A waveguide of width 3 with one bulge

x | 0 | 6 | 10 | 13 | 16
ceiling | 3 | 2 | 4 | 6 | 3
floor | 0 | 0 | 0 | 0 | 0

Two hard walls run straight between these heights, and level beyond them. Bound the eigenvalues λₙ of −∇² below the continuum.

Bounds are rounded outwards (lower ones down, upper ones up), and all levels with the potential V are rounded down. Gaps and percentages come from the printed numbers.

The continuum's edge is π²/9 = 1.096623. A cross-section of width w costs at least V = π²/w², so the lowest level of −f″ + Vf is a lower bound. Trial states f(x) times the local transverse ground state instead see W = V + (π²(a² + ab + b²)/3 + (a − b)²/4)/w², where a and b are the floor's and ceiling's slopes. So every level of −f″ + Wf is an upper bound (Born–Huang).

x | w | a, b | Ww²
0 to 6 | 3 to 2 | 0, −1/6 | 109π²/108 + 1/144 = 9.968
6 to 10 | 2 to 4 | 0, 1/2 | 13π²/12 + 1/16 = 10.75
10 to 13 | 4 to 6 | 0, 2/3 | 31π²/27 + 1/9 = 11.44
13 to 16 | 6 to 3 | 0, −1 | 4π²/3 + 1/4 = 13.41

At the energy edge − κ², the solution that decays on the left starts with f′/f = κ. By Sturm, a level lies lower exactly if f has a node or ends with f′/f < −κ. In unit steps, integrate with each step's least V at κ = 0.8, and with its largest W at κ = 0.61. The integration carries unrounded values.

to x | w there | least V | f′/f | largest W | f′/f
1 | 17/6 | 1.097 | 0.800 | 1.242 | 0.692
2 | 8/3 | 1.229 | 0.865 | 1.402 | 0.796
3 | 5/2 | 1.388 | 0.950 | 1.595 | 0.910
4 | 7/3 | 1.579 | 1.046 | 1.831 | 1.033
5 | 13/6 | 1.813 | 1.152 | 2.123 | 1.168
6 | 2 | 2.102 | 1.272 | 2.492 | 1.317
7 | 5/2 | 1.579 | 1.083 | 2.689 | 1.396
8 | 3 | 1.097 | 0.850 | 1.721 | 1.044
9 | 7/2 | 0.806 | 0.660 | 1.195 | 0.762
10 | 4 | 0.617 | 0.499 | 0.878 | 0.526
11 | 14/3 | 0.453 | 0.331 | 0.715 | 0.338
12 | 16/3 | 0.347 | 0.161 | 0.525 | 0.092
13 | 6 | 0.274 | −0.028 | 0.402 | −0.245
14 | 5 | 0.274 | −0.230 | 0.536 | −0.604
15 | 4 | 0.395 | −0.382 | 0.838 | −1.184
16 | 3 | 0.617 | −0.361 | 1.490 | −12.0

The first ends above −0.8 with no node, so no level is below 0.4566. The second ends below −0.61, so λ₁ ≤ 0.7246. These and finer steps give these levels, where with V only the first is a bound:

step | levels with V | with W
1 | 0.4710, 0.8585 | 0.7145
1/4 | 0.5115, 0.9249 | 0.6386, 1.0857
1/32 | 0.5254, 0.9465 | 0.6202, 1.0620

Cutting off a lead 1.5 widths down with a Robin wall of coefficient κ leaves a tail that costs at least its threshold minus κ². So λₙ is at least the smaller of that and the cut region's n-th level, which finite elements bound by Lehmann–Goerisch. The same functions, with tails that decay at the rate κ, give upper bounds. Binding is the edge minus the upper bound.

n | κ | lower | upper | binding/edge | gap/binding
1 | 0.716 | 0.583814 | 0.583816 | 46.8% | 0.00039%
2 | 0.2759 | 1.02043 | 1.02045 | 6.95% | 0.026%

Neumann cuts at x = 0 and 16 leave level 3 at or above 1.355, so exactly two levels lie below the edge. Of the binding energies of the first two, in steps of 1/32, V gives 111% and 197%, and W gives 93% and 45%.